Weighted cluster bounds for the Kondo lattice model on the triangular necklace at n = 1/2

Spin-½ electrons move on an infinite one-dimensional lattice with sites A, B and C in each cell. Each site i also has a localized spin ½, labelled i′. Each cell's bonds, with the far end's cell offset in brackets, are of three types:
  α (in triangles): A–B, A–C, with t = 1
  β (in triangles): B–C, with t = 1
  γ (backbone): A–A(1), with t = 0.25
Coordination numbers are 4 for A, and 2 for B and C.

  H = −Σ_bonds t T_ij + Σ_sites J_K S_i·S_i′,

with T_ij = Σ_σ (c†_iσ c_jσ + h.c.), n_i = n_i↑ + n_i↓ and S_i the spin at i. Here J_K = 3. There are n = 1/2 electrons per site, or 3/2 per cell, and e is the ground-state energy per site. How well do clusters of 2 to 5 sites, and stars, bound e from below?

Bounds are rounded outwards (lower ones down, upper ones up), and levels are rounded down unless marked “about”. Unless stated otherwise, gaps and percentages come from the printed numbers.

Single bonds. Sharing each site's terms equally among its bonds writes H − μ Σ n_i, with μ = −2.5, as a sum of two-site operators h.
  α, 2 per cell (1 = A, 2 = B): h = −T_12 + 0.75 S_1·S_1′ + 1.5 S_2·S_2′ + 0.625 n_1 + 1.25 n_2. With N = 0 to 4 electrons the lowest levels are 0, −0.7317, −0.5805, 0.9073 and 3.75.
  β, 1 per cell (1 = B, 2 = C): h = −T_12 + 1.5(S_1·S_1′ + S_2·S_2′) + 1.25(n_1 + n_2). The levels are 0, 0.875 − 0.25√37 ≥ −0.6457, −0.2711, 3.375 − 0.25√37 ≥ 1.8543 and 5.
  γ, 1 per cell (1 = A, 2 = A): h = −0.25 T_12 + 0.75(S_1·S_1′ + S_2·S_2′) + 0.625(n_1 + n_2). The levels are 0, 0.4375 − 0.125√19 ≥ −0.1074, 0.0662, 1.6875 − 0.125√19 ≥ 1.1426 and 2.5.
A cell has ⟨Σ n_i⟩ = 1.5, so e ≥ [2 × (−0.7317) − 0.6457 − 0.1074 − 2.5 × 1.5]/3 ≥ −1.9889.

Stars. Give each site its own terms, with μ = −2.2, and half of each of its bonds. Its neighbours then enter through a single orbital 2, with hopping ½√(Σt²).
  A: Σt² = 2 × 1² + 2 × 0.25², so h = −√0.53125 T_12 + 3 S_1·S_1′ + 2.2 n_1, with lowest levels 0, −0.025 − 0.025√851 ≥ −0.7543, −0.7079, 2.175 − 0.175√179 ≥ −0.1664 and 4.4 for N = 0 to 4.
  B and C: Σt² = 2 × 1², so h = −√0.5 T_12 + 3 S_1·S_1′ + 2.2 n_1, with lowest levels 0, −0.025 − 0.075√89 ≥ −0.7326, −0.6826, 2.175 − 0.075√969 ≥ −0.1597 and 4.4 for N = 0 to 4.
So e ≥ [−0.7543 + 2 × (−0.7326) − 2.2 × 1.5]/3 ≥ −1.8399.

Upper bounds come from trial states. Uncorrelated sites, filled at random so as to minimize just the on-site terms, have energy −1.125. A Fermi sea among frozen local spins in a doubled cell (a net spin of 0.18 per site, densities that differ by up to 0.33 on equivalent sites) gives e ≤ −1.1917. Matrix-product states of bond dimension 16, 40 and 100 give e ≤ −1.5952, −1.5973 and −1.5975, the last with Sᶻ = 3/4 per cell. A gap is the distance from a lower bound to −1.5975, relative to the energy −1.125 + 1.5975 = 0.4725 gained over the uncorrelated sites.

Anderson's clusters. Averaging a ground state over the lattice's symmetries keeps its energy and gives equivalent terms equal means. The equivalent sites are B ~ C. So if a cluster operator h has the same total coefficient, for each type of term, as one cell of H − μ Σ n_i, then 3e − 1.5μ = ⟨h⟩, which is at least the lowest level λ of h over all sectors of particle number and Sᶻ. Each bound has its own best μ, and a cluster's means refer to a mixture of the lowest states of h with the right density. Several clusters (I, II, …) may share h, and then their λ add. In equal sharing, each of them counts once for every symmetric copy that it has per cell. The table gives the lower bound on e when each total is shared equally, and when the shares are optimized. Sites are named by position, so B1 is site B of cell 1.
row | sites | shape | bonds | largest sector | equal weights | optimized | gap | seconds
(a) | A0 B0 C0; A0 B0 A1 | triangle; path | 2α 1β; 1α 1γ | 56 | −1.8976 | −1.6533 | 12% | 0.2
(b) | A0 B0 C0 A1 | triangle, one dangling site | 2α 1β 1γ | 346 | −1.6643 | −1.6260 | 6.0% | 0.3
(c) | A0 B0 C0 A1 B1 | triangle, two dangling sites | 3α 1β 1γ | 2252 | −1.6952 | −1.6208 | 4.9% | 2
(d) | A0 A1 B1 C1 A2 | triangle, two dangling sites | 2α 1β 2γ | 2252 | −1.7125 | −1.6149 | 3.7% | 2
With equal weights (c) and (d) each lose to some smaller cluster. Optimized, (a) with 3 sites beats every equal-weight row.

Number the sites as listed, from 1. Row (a) has bonds α 12 13, β 23 in I and α 12, γ 13 in II. Its optimized weights, at μ = −2.15, round to
  h on I = −1.87(T_12 + T_13)/2 − T_23 + 2.27 S_1·S_1′ + 5.91(S_2·S_2′ + S_3·S_3′)/2 + 1.59 n_1 + 4.21(n_2 + n_3)/2.
  h on II = −0.13 T_12 − 0.25 T_13 + 0.44 S_1·S_1′ + 0.29 S_3·S_3′ + 0.09 S_2·S_2′ + 0.34 n_1 + 0.22 n_3 + 0.09 n_2.
With 0, 1, 2, … electrons the lowest levels are about 0.00, −1.515, −1.515, −1.03, 2.08, 6.48, 11.60 on I; 0.00, −0.221, −0.221, −0.16, 0.02, 0.49, 1.30 on II. The proved minima give e ≥ [−1.5154 − 0.2207 − 2.15 × 1.5]/3 = −1.6537. A separate certificate, not shown, has less rounded coefficients, and its own minima over all particle numbers give −1.6533.

Row (b) has bonds α 12 13, β 23, γ 14. Its optimized weights, at μ = −2.05, round to
  h = −2(T_12 + T_13)/2 − T_23 − 0.25 T_14 + 2.77 S_1·S_1′ + 0.23 S_4·S_4′ + 6(S_2·S_2′ + S_3·S_3′)/2 + 1.95 n_1 + 0.1 n_4 + 4.1(n_2 + n_3)/2.
The levels are about 0.00, −1.65, −1.803, −1.802, −1.58, −1.05, 2.43, 7.07, 12.30. The proved minimum gives e ≥ [−1.8029 − 2.05 × 1.5]/3 ≥ −1.6260.

Row (c) has bonds α 12 13 45, β 23, γ 14. Its optimized weights, at μ = −2.09, round to
  h = −1.93(T_12 + T_13)/2 − 0.07 T_45 − T_23 − 0.25 T_14 + 2.69 S_1·S_1′ + 0.31 S_4·S_4′ + 5.96(S_2·S_2′ + S_3·S_3′)/2 + 0.04 S_5·S_5′ + 1.91 n_1 + 0.18 n_4 + 4.14(n_2 + n_3)/2 + 0.04 n_5.
The levels are about 0.00, −1.58, −1.727, −1.727, −1.690, −1.61, −1.28, −0.70, 2.76, 7.35, 12.54. The proved minimum gives e ≥ [−1.7275 − 2.09 × 1.5]/3 ≥ −1.6209. A separate certificate with less rounded coefficients gives −1.6208.

Row (d) has bonds α 23 24, β 34, γ 12 25. In its certificate, at μ = −2.13, h is the sum over rows of the coefficient times the average of the operators.
operators | equal share | mean at equal shares (uncertified) | optimized coefficient, rounded
S_i·S_i′ on A, total 3:
  S_1·S_1′, S_5·S_5′ | 2/3 | −0.004 | 0.18
  S_2·S_2′ | 1/3 | −0.09 | 2.82
n_i on A, total 2.13:
  n_1, n_5 | 2/3 | 0.01 | 0.13
  n_2 | 1/3 | 0.73 | 2
The terms that leave no choice add −2(T_23 + T_24)/2 − T_34 − 0.25(T_12 + T_25)/2 + 6(S_3·S_3′ + S_4·S_4′)/2 + 4.26(n_3 + n_4)/2.
The levels are about 0.00, −1.58, −1.651, −1.649, −1.603, −1.46, −1.33, −0.80, 2.75, 7.47, 12.78. The proved minimum gives e ≥ [−1.6507 − 2.13 × 1.5]/3 ≥ −1.6153. A separate certificate with less rounded coefficients gives −1.6149. Equal weights let ⟨n_2⟩ exceed ⟨n_1⟩ by 0.72, and the optimum brings both to about 0.60.

Reweighting (d) gains 0.0976, or 85% of its gap at equal weights. By the unrounded bounds of separate runs, reweighting only n_i gives 23% of that gain and only S_i·S_i′ gives 5%.

The gap 0.0174 of (d) splits among the terms of H by the difference of their uncertified means:
term | coefficient per site | mean in the bound | in the best trial state | part of the gap
T_ij on α bonds | −2/3 | 0.58868 | 0.58518 | 0.0023
T_ij on β bonds | −1/3 | 0.75088 | 0.74471 | 0.0021
T_ij on γ bonds | −1/12 | 0.43948 | 0.24006 | 0.0166
S_i·S_i′ on A | 1 | −0.38836 | −0.39766 | −0.0093
S_i·S_i′ on B and C | 2 | −0.27354 | −0.27075 | 0.0056
These approximate parts add up to 0.0173.

Result: −1.6149 ≤ e ≤ −1.5975, a gap of 3.7%. The lower bound comes from the separate certificate for row (d). The best mean-field energy found, −1.1917, is too high by 0.4058 to 0.4232.